Sums of squares for a spin-½ chain with XXZ, ZXX and X terms

Each site n ∈ ℤ has a spin ½, with Pauli matrices Xₙ, Yₙ, Zₙ, and

H = Σₙ [XₙXₙ₊₁Zₙ₊₂ + ZₙXₙ₊₁Xₙ₊₂ − 1.5 Xₙ].

Bound the ground-state energy per site, e, by writing H as a constant plus squares.

Bounds are rounded outwards (lower ones down, upper ones up). Gaps come from the printed numbers.

Term by term, e ≥ −3.5. Anticommuting terms do better, with a term shared among its translates where that helps: (X₁X₂Z₃ − 1.5X₃)² = 3.25 and ((1/3)Z₁X₂X₃ + (1/3)Z₂X₃X₄ + (1/3)Z₃X₄X₅)² = 1/3, so e ≥ −√3.25 − √(1/3) ≥ −2.381.

A square A†A has a nonnegative mean, and a Pauli string's lies in [−1, 1]. Write ≃ for equality once summed over translates.
A = 11 − 9X₃ − Y₁Y₃ + 2X₁X₂Z₃ + 5Z₃X₄X₅ has A†A = 232 − 198X₃ − 22Y₁Y₃ + 44X₁X₂Z₃ − 4Z₁X₂X₃ + 110Z₃X₄X₅ + 20X₁X₂X₄X₅ ≃ 232 − 198X₁ − 22Y₁Y₃ + 44X₁X₂Z₃ + 106Z₁X₂X₃ + 20X₁X₂X₄X₅.
B = 7 + Y₁Y₃ + 5X₁X₂Z₃ + 4X₂X₃Z₄ + 4X₃X₄Z₅ has B†B = 107 + 14Y₁Y₃ + 70X₁X₂Z₃ + 10Z₁X₂X₃ + 56X₂X₃Z₄ + 56X₃X₄Z₅ ≃ 107 + 14Y₁Y₃ + 182X₁X₂Z₃ + 10Z₁X₂X₃.
C = 2 + 6Y₁Y₃ + 8X₁X₂Z₃ + 3Z₁X₂X₃ − 5Z₃X₄X₅ has C†C = 138 + 72Y₁Y₃ + 68X₁X₂Z₃ + 108Z₁X₂X₃ − 20Z₃X₄X₅ − 80X₁X₂X₄X₅ ≃ 138 + 72Y₁Y₃ + 68X₁X₂Z₃ + 88Z₁X₂X₃ − 80X₁X₂X₄X₅.
The summand of H is then ≃ 0.00758 A†A + 0.003 B†B + 0.0017 C†C − 2.31416 + 0.00084 X₁ + 0.00236 Y₁Y₃ + 0.00488 X₁X₂Z₃ + 0.01692 Z₁X₂X₃ − 0.0156 X₁X₂X₄X₅, so e ≥ −2.35476, after subtracting the sizes of the leftover strings.

Matrix-product states of bond dimension χ give e ≤ −2.131 (χ = 2), −2.1613 (χ = 4) and −2.1615 (χ = 8 to 32). From its unrounded means, the best has ⟨A†A⟩ = 4.1, ⟨B†B⟩ = 23.3 and ⟨C†C⟩ = 40. With their weights these contribute 0.031 + 0.070 + 0.068 = 0.169 to its excess of about 0.193 over −2.35476, and the leftover strings the rest. The best product state found has −2.0573, which puts the correlation energy at about 0.1042. Gaps to −2.1615 below are fractions of that.

A semidefinite program finds the best squares built from all strings, of limited length, in a window of sites, with leftover terms of H bounded by their size:

most factors | most sites spanned | window | strings | e ≥ | gap | time
1 | 1 | 4 | 13 | −3.5 | 13× | 0.02 s
1 | 1 | 12 | 37 | −3.5 | 13× | 0.03 s
2 | 2 | 4 | 40 | −2.277 | 111% | 0.04 s
2 | 2 | 10 | 112 | −2.214 | 50% | 0.4 s
2 | 3 | 6 | 100 | −2.1688 | 7.0% | 0.3 s
3 | 3 | 4 | 112 | −2.277 | 111% | 0.2 s
3 | 3 | 6 | 208 | −2.1664 | 4.7% | 4 s
2 | 3 | 10 | 184 | −2.1641 | 2.5% | 3 s

So −2.1641 ≤ e ≤ −2.1615. The lower bound comes from the row (2, 3, 10), by a separate certificate that is not printed. The row (2, 3, 6) falls from −2.1688 to −2.1712 when the squares may not use Xₙ anywhere, −2.1703 without XₙZₙ₊₁, −2.1703 without ZₙXₙ₊₁, −2.16991 without XₙYₙ₊₁, −2.16991 without YₙXₙ₊₁, −2.1699 without ZₙXₙ₊₂, −2.1695 without Zₙ and −2.1693 without XₙXₙ₊₁. Other strings, which it uses no more than these, were not tested.

uncertified mean | best row's optimum | trial state
XₙXₙ₊₁Zₙ₊₂ | −0.452 | −0.446
ZₙXₙ₊₁Xₙ₊₂ | −0.452 | −0.446
Xₙ | 0.840 | 0.846
YₙYₙ₊₂ | 0.151 | 0.143
XₙXₙ₊₁Xₙ₊₃Xₙ₊₄ | 0.485 | 0.485